Josephson array at offset charge 1/2 on the ruby lattice: moment bootstrap

On the infinite ruby lattice (the 3.4.6.4 tiling), each site has a phase θ and an integer charge n = −i∂/∂θ. A site has 2 hexagon bonds and 2 triangle bonds. With ν = n − 1/2 and θ_ij = θ_i − θ_j,
H = ½ Σ ν_i² + (1/6) Σ_⟨ij⟩ ν_i ν_j − (1/3) Σ_hexagon cos θ_ij − (2/3) Σ_triangle cos θ_ij.
Bound the ground-state energy per site, e.

Bounds and proved ranges are rounded outwards (lower ends down, upper ends up). Gaps come from the rounded bounds.

A first lower bound is an uncertainty relation. Let C + iS = (1/3) Σ_hexagon exp i(θ − θ_j) + (2/3) Σ_triangle exp i(θ − θ_j) around a site, so that C² + S² ≤ 4. For A = ν − i(0.8)S, A†A ≥ 0 reads ν² ≥ 0.8C − 0.64S². Using 2ν_i ν_j ≥ −ν_i² − ν_j², a site's energy is at least (1/6)ν² − ½C ≥ (8/75)C² − (11/30)C − 32/75, so e ≥ −0.742. Using instead ν² ≥ 1/4 and C ≤ 2 gives −23/24.

Trial states give the upper bounds −0.359 from a mean-field product with ⟨n⟩ = 0.50 and |⟨exp iθ⟩| = 0.80; −0.405 from a product of clusters of 3 sites.

The bootstrap works with the moments of a large periodic lattice's ground state, which stays a ground state when averaged over the space group, complex conjugation, the global phase and (θ, ν) → (−θ, −ν). Let 1 be a neighbour of site 0 across a hexagon bond and 2 be a neighbour across a triangle bond, and average over the choices. Products are Weyl-ordered. Then
e = ½⟨ν²⟩ + (1/6)⟨ν₀ν₁⟩ + (1/6)⟨ν₀ν₂⟩ − (1/3)⟨cos(θ₀ − θ₁)⟩ − (2/3)⟨cos(θ₀ − θ₂)⟩.
Minimizing this under constraints that the ground state obeys gives a lower bound. For any operators O, the matrix ⟨O†O′⟩ is positive (positivity), and ⟨[H, O]⟩ = 0 (stationarity). As no O can lower the energy, the matrix G(O, O′) = ½⟨O†[H, O′] + O′†[H, O]⟩ is positive too (stability). For example,
G(ν, ν) = (1/3)⟨cos(θ₀ − θ₁)⟩ + (2/3)⟨cos(θ₀ − θ₂)⟩
G(exp(iθ), exp(iθ)) = 1/2

The first rung is positivity for the operators 1, ν₀, and ν_j and exp ±iθ_0j for the 4 neighbours j of site 0. Later rungs add stationarity and stability, which grow with the moments in use, and these groups of operators (not counting any that the first rung has):
phases (25 operators): exp iθ within three steps
far (30 operators): ν and exp iθ_ij on bonds with an end within one step
two-step (28 operators): exp iθ_ik for two-step paths ijk that contain site 0
doubles (44 operators): exp 2iθ_ij on bonds at site 0, and exp ±i(θ_ji + θ_jk) for paths ijk that contain site 0
kicks (26 operators): exp iθ_i times 1, ν_i, ν_j or exp iθ_ij on the same bonds
currents (16 operators): ν_i exp ±iθ_ij there
integers: ⟨O†N(N − 1)O′⟩ is positive for phase factors O, as N = n₀ or n₀ + n_j is a whole number
Each dual certificate is checked in interval arithmetic. Its residual is controlled by a priori bounds from ⟨ν²⟩ ≤ 7.3, which holds because e is at most the energy of n = 0.

Each row keeps the earlier constraints. Where there was a choice, the first column shows the gap that each candidate would leave, and the best was taken. Gaps to −0.405 are relative to the best trial state's gain over the state n = 0, which is 5/24 + 0.405 ≈ 0.613.
gap if added | added | moments | largest matrix | e ≥ | gap | seconds (other candidates excluded)
– | first rung | 17 | 14 | −0.535 | 21% | 0.02
phases 21%, far 17%, two-step 17%, doubles 13%, kicks 13%, currents 14%, integers 21%, stationarity 21%, stability 21% | doubles | 219 | 58 | −0.485 | 13% | 0.06
phases 13%, far 9.6%, two-step 11%, kicks 13%, currents 11%, integers 13%, stationarity 13%, stability 13% | far | 383 | 88 | −0.464 | 9.6% | 0.2
phases 9.6%, two-step 9.0%, kicks 9.6%, currents 7.7%, integers 9.6%, stationarity 9.6%, stability 9.6% | currents | 447 | 104 | −0.452 | 7.7% | 0.3
phases 7.7%, two-step 7.5%, kicks 7.7%, integers 7.7%, stationarity 7.7%, stability 7.7% | two-step | 682 | 130 | −0.451 | 7.5% | 0.8
phases 7.5%, kicks 7.5%, integers 7.5%, stationarity 7.5%, stability 7.5% | stationarity | 682 | 130 | −0.451 | 7.5% | 0.6
phases 7.5%, kicks 7.5%, integers 7.5%, stability 7.0% | stability | 2077 | 130 | −0.448 | 7.0% | 10
phases 7.0%, kicks 7.0%, integers 7.0% | phases | 2092 | 130 | −0.448 | 7.0% | 9
kicks 7.0%, integers 7.0% | kicks | 2577 | 130 | −0.448 | 7.0% | 13
– | integers | 2677 | 130 | −0.448 | 7.0% | 16
The last rung has 147 stationarity equations. Its gap is 8.2% without doubles, 8.0% without far, 7.8% without currents, 7.5% without stationarity, 7.5% without stability, 7.2% without two-step and still 7.0% without any one of kicks, phases or integers.

Some optimal moments of the first and last rungs follow. They are uncertified, and quantities at an optimum use their unrounded values. Extremizing a moment on the last rung, with the energy held below the best trial state's, proves a range for it. A dash marks a first-rung moment that isn't in e, or a range that wasn't calculated.
moment | first rung | last rung | proved range
⟨ν²⟩ | 0.43 | 0.60 | 0.50 to 0.78
⟨cos(θ₀ − θ₁)⟩ | 0.71 | 0.67 | 0.45 to 0.72
⟨cos(θ₀ − θ₂)⟩ | 0.72 | 0.72 | 0.61 to 0.74
⟨ν₀ν₁⟩ | −0.089 | −0.115 | –
⟨cos(2θ₀ − 2θ₁)⟩ | – | 0.188 | –
In all, −0.448 ≤ e ≤ −0.405. Fitted to the last rung's moments, the operator A ≈ ν₀ − 0.44i Σ_hexagon sin θ_0j − 0.58i Σ_triangle sin θ_0j + 0.11i Σ_hexagon sin 2θ_0j + 0.12i Σ_triangle sin 2θ_0j has ⟨A†A⟩ = 0.0018 before rounding, against 0.60 for its first term alone, so its square is a nearly tight constraint.

With doubles, far, currents, two-step and stationarity added, at other Josephson couplings:
factor | e ≥ | trial state's e | ⟨ν²⟩
1/4 | −0.031 | 0.025 | 0.03 to 0.45
1/2 | −0.139 | −0.097 | 0.15 to 0.59
2 | −1.191 | −1.133 | 0.79 to 1.24
4 | −2.829 | −2.744 | 1.24 to 1.82